Grand potential of free fermions on the bilayer kagome lattice with two types of bond at T = 1

The infinite bilayer kagome lattice has sites A to F in each cell (r₁,r₂). With a bare letter meaning cell 0, the bonds of type 1 are the translates of A–C, A–C(−1,0), A–E, A–E(0,−1), B–D, B–D(−1,0), B–F, B–F(0,−1), C–E, C–E(1,−1), D–F and D–F(1,−1); those of type 2 are the translates of A–B, C–D and E–F. Spinless fermions hop with the one-particle matrix h, whose elements are −1 on type 1 and −2 on type 2, with site energies 2 on A and 0 on B, C, D, E, F measured from the chemical potential. With Boltzmann's constant 1, bound W = 1/6 − T ln 2 − Ω, where Ω is the grand potential per site.

Bounds are rounded outwards (lower ones down, upper ones up), and the gaps between them come from the printed numbers.

Over h's eigenvalues ε, Ω = ⟨ε⟩/2 − T⟨ln 2cosh(ε/2T)⟩. So W is the mean of g(x) = ln cosh((1/2)√x) over the spectrum of x = h². As a sum of T ln(1 + x/ν²) over Matsubara frequencies ν, g has derivatives of alternating sign. The absolute entries of h map the site weights (3, 2, 2, 2, 2, 2) to (18, 14, 14, 12, 14, 12), at most 7 times as much, so x ≤ 49.

Summing the squares in a row of hᵏ gives the diagonal of h²ᵏ.
At A, h²: 2×2² + 4×1² = 12; h⁴: 12² + 5×4² + 12×1² = 236; h⁶: 40² + 36² + 4×21² + 8×6² + 10×2² + 12×1² = 5000.
At B, h²: 2² + 4×1² = 8; h⁴: 8² + 5×4² + 12×1² = 156; h⁶: 40² + 4×19² + 8×6² + 4² + 14×2² + 12×1² = 3416.
At C and E, h²: 2² + 4×1² = 8; h⁴: 8² + 4×4² + 12×1² = 140; h⁶: 32² + 2×21² + 2×17² + 10×6² + 6×2² + 12×1² = 2880.
At D and F, h²: 2² + 4×1² = 8; h⁴: 8² + 4×4² + 12×1² = 140; h⁶: 32² + 4×19² + 10×6² + 4² + 12×2² + 12×1² = 2904.

For k = 0, 1, …, the moments mₖ = ⟨xᵏ⟩ begin 1, 26/3, 476/3, 9992/3, 225076/3, 1780592, 132458528/3, 3412904192/3. The means of (49 − x)xᵏ begin 121/3, 266, 4444, 264532/3, 5686948/3, 129288496/3.

A Gauss, Radau or Lobatto rule replaces the spectrum by a few weighted nodes with the same moments up to order K, fixing none, one or both ends of x's range as nodes. The others are the roots of a polynomial that is orthogonal under the weight which vanishes at those ends. The rule integrates a Hermite interpolant of g, whose remainder has one sign, so rules with a node at 0 give lower bounds and the others upper bounds.
K = 1: Lobatto gives (121/147) g(0) + (26/147) g(49), so W ≥ 0.496.
   Gauss gives g(26/3), so W ≤ 0.831.
K = 2: Radau gives (188/357) g(0) + (169/357) g(238/13), so W ≥ 0.691.
   Radau gives 0.9511 g(798/121) + 0.04885 g(49) ≈ 0.6323 + 0.1372, so W ≤ 0.770.
K = 3: Lobatto gives 0.4982 g(0) + 0.49303 g(2222/133) + 0.008768 g(49) ≈ 0 + 0.6741 + 0.0246, so W ≥ 0.698.
   Gauss, from the roots of 47x² − 1100x + 2076, gives 0.65758 g(2.0704) + 0.34242 g(21.334) ≈ 0.1573 + 0.5568, so W ≤ 0.715.
K = 4: Radau, from the roots of 4152x² − 136973x + 912014, gives 0.4207 g(0) + 0.35100132 g(9.2544769) + 0.228283 g(23.7352) ≈ 0 + 0.30697 + 0.39959, so W ≥ 0.7065.
   Radau, from the roots of 244092x² − 5342359x + 8338578, gives 0.6266 g(1.692) + 0.37106 g(20.195) + 0.002307 g(49) ≈ 0.1241 + 0.5807 + 0.0065, so W ≤ 0.7113.
K = 5: Lobatto, from the roots of x² − 30.324x + 175.13, gives 0.4010 g(0) + 0.3288 g(7.762) + 0.26951 g(22.562) + 0.0006923 g(49) ≈ 0 + 0.2498 + 0.4556 + 0.0019, so W ≥ 0.7073.
   Gauss, from the roots of 575548x³ − 24223264x² + 248970861x − 231281446, gives 0.55326 g(1.0296) + 0.31962 g(14.950) + 0.127116 g(26.1079) ≈ 0.06834 + 0.40299 + 0.23741, so W ≤ 0.7088.

Gaps are relative to the last row's midpoint, W ≈ 0.708, and some odd K are skipped.
K | W ≥ | W ≤ | gap/W
6 | 0.70805 | 0.70851 | 0.065%
7 | 0.70812 | 0.70827 | 0.021%
8 | 0.708199 | 0.708244 | 0.0064%
10 | 0.7082115 | 0.7082157 | 0.00059%
12 | 0.70821290 | 0.70821336 | 6.5×10⁻⁵%
These rules and 20 exact moments took 0.3 s. The high-temperature series begins 13/12 − 119/144 + 1249/1080 − 956573/483840 ≈ −0.5636, with growing terms from the second on. At K = 8, knowing only x ≤ 98 gives W ≤ 0.708253, and having no ceiling W ≤ 0.708264, which multiply the gap by 1.2 and 1.4.

The derivatives of ½√x tanh(√x/2T) and of √x alternate too. At K = 12, the first gives the energy −0.8748224 ≤ ⟨H − μN⟩ ≤ −0.8748167 per site, hence for the entropy s = (⟨H − μN⟩ − Ω)/T, 0.3598710 ≤ s ≤ 0.3598772. The second gives −1.025 ≤ Ω ≤ −0.989 at T = 0.